A ±J spin glass on the kagome lattice, repeating every 18 sites

The infinite kagome lattice consists of the integer points (x, y) with x and y not both even, with metric R² = x² + xy + y². Spins σ = ±1 have H = −Σ J σσ′, with bonds on the pairs at R² = 1. The couplings have periods (6,0) and (0,4). A cell's sites are a (1,0), b (3,0), c (5,0), d (0,1), e (1,1), f (2,1), g (3,1), h (4,1), i (5,1), j (1,2), k (3,2), l (5,2), m (0,3), n (1,3), o (2,3), p (3,3), q (4,3), r (5,3). Two letters name a bond, which may cross into the next cell. Unless listed, J = 1.

Sample 1: J = −1 on bp, ch, ef, ej, hk.
Sample 2: J = −1 on ao, bf, bg, ch, ci, cm, cr, de, di, ej, fg, fj, hi, kp, mn.
Sample 3: J = −1 on ci, cr, di, ef, fg, hi, hk, op.
Sample 4: J = −1 on an, bg, bp, de, dl, ef, ej, gk, hi, jm, jn, lq.

Bound each sample's ground-state energy per cell, E₀, over all configurations of the infinite lattice.

Per cell, E = −S + 2W, where S is the sum of the strengths |J|, and W is that sum over the broken (positive) terms. A loop with a negative product of J is frustrated: it must break a bond. If such loops are weighted so that those through each term add to at most its strength, their total weight is at most W. Those tried here repeat no letter, and loops must close in the infinite lattice.

Sample 1 has S = 36. Its shortest candidates have 3 terms (bpq, chi, ghk), and the best weights give W ≥ 3. Breaking bp, ch, gh in every cell would pay for these, but gives dejmrl no break. Allowing up to 6, 7, 8, 9 terms (6, 21, 63, 133 candidates) gives 4, 21/5, 9/2, 5.
The certificate puts weight 1 on bpq, chi, ghk, adilrmjfe, cmnjedlqr. So E₀ ≥ −36 + 2·5 = −26.
Setting σ = +1 on the whole cell breaks bp, ch, ef, ej, hk, so W = 5 and E₀ = −26. The shortest loops proved 60% of W. A ground state can break terms with spare strength only at zero density, and here these are an, ao, bf, bg, fg, ko, kp, no, op.

Sample 2 has S = 36. Its shortest candidates have 3 terms (ade, ano, bfg, chi, dil, jmn, kop), and the best weights give W ≥ 7.
The certificate puts weight 1 on ade, ano, bfg, chi, dil, jmn, kop. So E₀ ≥ −36 + 2·7 = −22.
Setting σ = +1 only on c, g, h, j, k, n, o breaks an, bf, ch, de, di, jm, op, so W = 7 and E₀ = −22. Strength is spare on bp, bq, cm, cr, ef, ej, fj, gh, gk, hk, lq, lr, mr, pq, qr.

Sample 3 has S = 36. Its shortest candidates have 3 terms (bfg, cmr, dil, efj, ghk, kop), and the best weights give W ≥ 6.
The certificate puts weight 1 on bfg, cmr, dil, efj, ghk, kop. So E₀ ≥ −36 + 2·6 = −24.
Setting σ = +1 only on i breaks cr, ef, fg, hk, il, op, so W = 6 and E₀ = −24. Strength is spare on ad, ae, an, ao, bp, bq, ch, ci, de, hi, jm, jn, lq, lr, mn, no, pq, qr.

Sample 4 has S = 36. Its shortest candidates have 3 terms (ade, ano, bfg, bpq, chi, dil, ghk, lqr), and the best weights give W ≥ 8.
The certificate puts weight 1 on ade, ano, bfg, bpq, chi, dil, ghk, lqr. So E₀ ≥ −36 + 2·8 = −20.
Setting σ = +1 only on b, f, j breaks an, bq, de, dl, fg, gk, hi, lq, so W = 8 and E₀ = −20. Strength is spare on cm, cr, ef, ej, fj, jm, jn, ko, kp, mn, mr, op.

All this took 0.3 s, with the cell's loops already listed.